Bose–Hubbard model on the sawtooth chain at filling 3/4

Each site of the infinite sawtooth chain (a base chain of A sites, with a tip B joined to both ends of each base bond) holds any number of bosons, n = b†b. An A site (1/2 of all) has 2 tip bonds and 2 base bonds, and a B site has 2 tip bonds.
H = −Σ_tip K_ij − ¼ Σ_base K_ij + Σ u_i, with K_ij = b_i†b_j + h.c. and u = (3/2)n(n − 1).
Bound e, the lowest energy per site at mean density ⟨n⟩ = 3/4.

Bounds and percentage ranges are rounded outwards (lower ends down, upper ends up). Gaps and other percentages come from the printed numbers.

Anderson's bound writes H as a sum of overlapping cluster Hamiltonians h, each at least its lowest level. A chemical potential handles the density: replacing u by v = u + n shifts e by 0.75. Each h conserves N = Σ n, so small N can be diagonalized (levels at or near the minimum are rounded down, to certified floors). For the tail of large N, h is bounded by a sum of one-site floors, since ±K_ij ≤ n_i + n_j.
A tip bond, from A to B, has h = −K₁₂ + 0.4v₁ + ½v₂. On |0, 2⟩, |1, 1⟩, |2, 0⟩ it is [5/2, −√2, 0; −√2, 0.9, −√2; 0, −√2, 2]. For N = 0…2 the lowest levels are 0, −0.5513, −0.543. For whole n the floor is 0.6n² − 1.2n ≥ 0.6n − 1.2 on A and 0.75n² − 1.25n ≥ 0.6n − 1.1 on B, so h ≥ 0.6N − 2.3, which is at least −0.5 from N = 3 on.
A base bond has h = −¼K₁₂ + 0.1(v₁ + v₂). On |1, 1⟩, |2, 0⟩ (symmetrized) it is [0.2, −1/2; −1/2, 1/2]. For N = 0…2 the lowest levels are 0, −0.15, −0.1721. For whole n the floor is 0.15n² − 0.3n ≥ 0.15n − 0.3 on each end, so h ≥ 0.15N − 0.6, which is at least −0.15 from N = 3 on.
So e ≥ −0.75 − 0.5513 + 1/2 × (−0.1721) ≥ −1.388.

For the star of bonds around an A site, let h be 0.94u + 0.71n at the centre, plus the mean of u + 0.84n − 2K over its 2 tip neighbours, plus the mean of 0.06u + 0.13n − 0.25K over its 2 base neighbours. For N = 0…6 the lowest levels are 0, −0.872, −1.224, −1.2801, −1.277, −1.227, −1.13, and none is below −0.989 from there to N = 13. For whole n the floor is 1.41n² − 2.95n ≥ 0.4n − 1.94 on the centre, 0.75n² − 1.33n ≥ 0.4n − 0.98 on each of 2 tips and 0.045n² − 0.105n ≥ 0.4n − 1.41 on each of 2 tips, so h ≥ 0.4N − 6.72, which is at least −1.12 from N = 14 on. The stars add up to H with u replaced by u + 0.84n, so e ≥ −0.63 + 1/2 × (−1.2801) ≥ −1.271.

Trial states bound e from above. The best Gutzwiller product of one-site states that was found has probabilities P(0), P(1), … ≈ 0.353, 0.512, 0.125, 0.010, <0.001, … with |⟨b⟩| = 0.85 on A, and 0.398, 0.502, 0.095, 0.005, <0.001, … with |⟨b⟩| = 0.80 on B. From its unrounded amplitudes, on-site energy 0.4008 and hopping −1.5265 give e ≤ −1.125. Products of clusters of 2 sites, holding 1/2 of the tip bonds, give −1.148. Matrix-product states of bond dimension 2, 4, 8 and 12 give −1.198, −1.208, −1.210 and −1.210.

In the table, a cluster's bonds first have equal weights within a class, each with its share of its ends. Then each u, n and bond gets its own weight. The chemical potential is optimized for every entry. Sectors up to the listed N (lower for a row's smaller clusters) are certified one by one, on symmetric states, which hold the lowest level by Perron–Frobenius. A double star is a bond and every bond that touches it. A star's rim is the bonds among its tips. 'With all neighbours' adds every adjacent site, and all bonds among them. Gaps from the reweighted bounds to −1.210 are relative to T = 1.54, the size of the hopping energy in the matrix-product state.
clusters | sites | N ≤ | states in the largest sector | e ≥ (equal) | e ≥ (reweighted) | gap | seconds
bonds | 2, 2 | 24 | 25 | −1.384 | −1.379 | 11% | 0.3
triangles | 3 | 6 | 16 | −1.308 | −1.308 | 6.4% | 0.07
stars | 5, 3 | 16 | 1485 | −1.285 | −1.270 | 3.9% | 2
stars with their rims | 5, 3 | 10 | 511 | −1.284 | −1.253 | 2.8% | 0.8
double stars | 5, 7 | 17 | 50556 | −1.252 | −1.235 | 1.6% | 26
triangles with all neighbours | 7 | 17 | 50556 | −1.243 | −1.233 | 1.5% | 13
bonds with all neighbours | 5, 7 | 17 | 50556 | −1.254 | −1.233 | 1.5% | 14

Once averaged over the lattice's symmetries, a state has the same ⟨n⟩, ⟨u⟩ and ⟨K⟩ throughout each class, and reweighting exploits that. The optimum of the equally weighted triangles with all neighbours has these uncertified averages:
part | averages | its best share of the class's u or K
α: 2 A sites of degree 4 | ⟨n⟩ = 0.79, ⟨u⟩ = 0.38 | 0.90
β: 1 B site of degree 2 | ⟨n⟩ = 0.70, ⟨u⟩ = 0.26 | 0.55
γ: 2 B sites of degree 2 | ⟨n⟩ = 0.72, ⟨u⟩ = 0.27 | 0.45
δ: 2 A sites of degree 2 | ⟨n⟩ = 0.79, ⟨u⟩ = 0.34 | 0.10
2 tip bonds α–β | ⟨K⟩ = 1.36 | 0.53
1 base bond α–α | ⟨K⟩ = 1.35 | 0.48
2 tip bonds α–γ | ⟨K⟩ = 1.38 | 0.37
2 base bonds α–δ | ⟨K⟩ = 1.41 | 0.52
2 tip bonds γ–δ | ⟨K⟩ = 1.42 | 0.10
After reweighting, ⟨u⟩ = 0.38 on A sites, ⟨u⟩ = 0.27 on B sites, ⟨K⟩ = 1.38 on tip bonds and ⟨K⟩ = 1.39 on base bonds. Leaving the weights of n, of u or of the bonds unoptimized gives −1.235, −1.241 or −1.242. With all weights free, also making equivalent sites agree on every P(n) up to n = 4 adds nothing visible. At the reweighted optimum (−1.233) the 7-site cluster has N = 5 and 6 with weights 0.71 and 0.29. Thus −1.233 ≤ e ≤ −1.210, and the Gutzwiller bound is too high by 5.5% to 7.1% of T.

With the hopping scaled by s, using reweighted stars with their rims:
s | e ≥ | Gutzwiller e ≤ | its largest |⟨b⟩|
1/4 | −0.202 | −0.148 | 0.62
1/2 | −0.508 | −0.413 | 0.76
3/4 | −0.868 | −0.753 | 0.82
5/4 | −1.650 | −1.513 | 0.86
3/2 | −2.055 | −1.911 | 0.87
2 | −2.876 | −2.721 | 0.88
As e is concave in s, the true hopping energy at s = 1 is at least (−2.876 + 1.21)/1 = −1.666 and at most (−1.21 + 0.508)/0.5 = −1.404.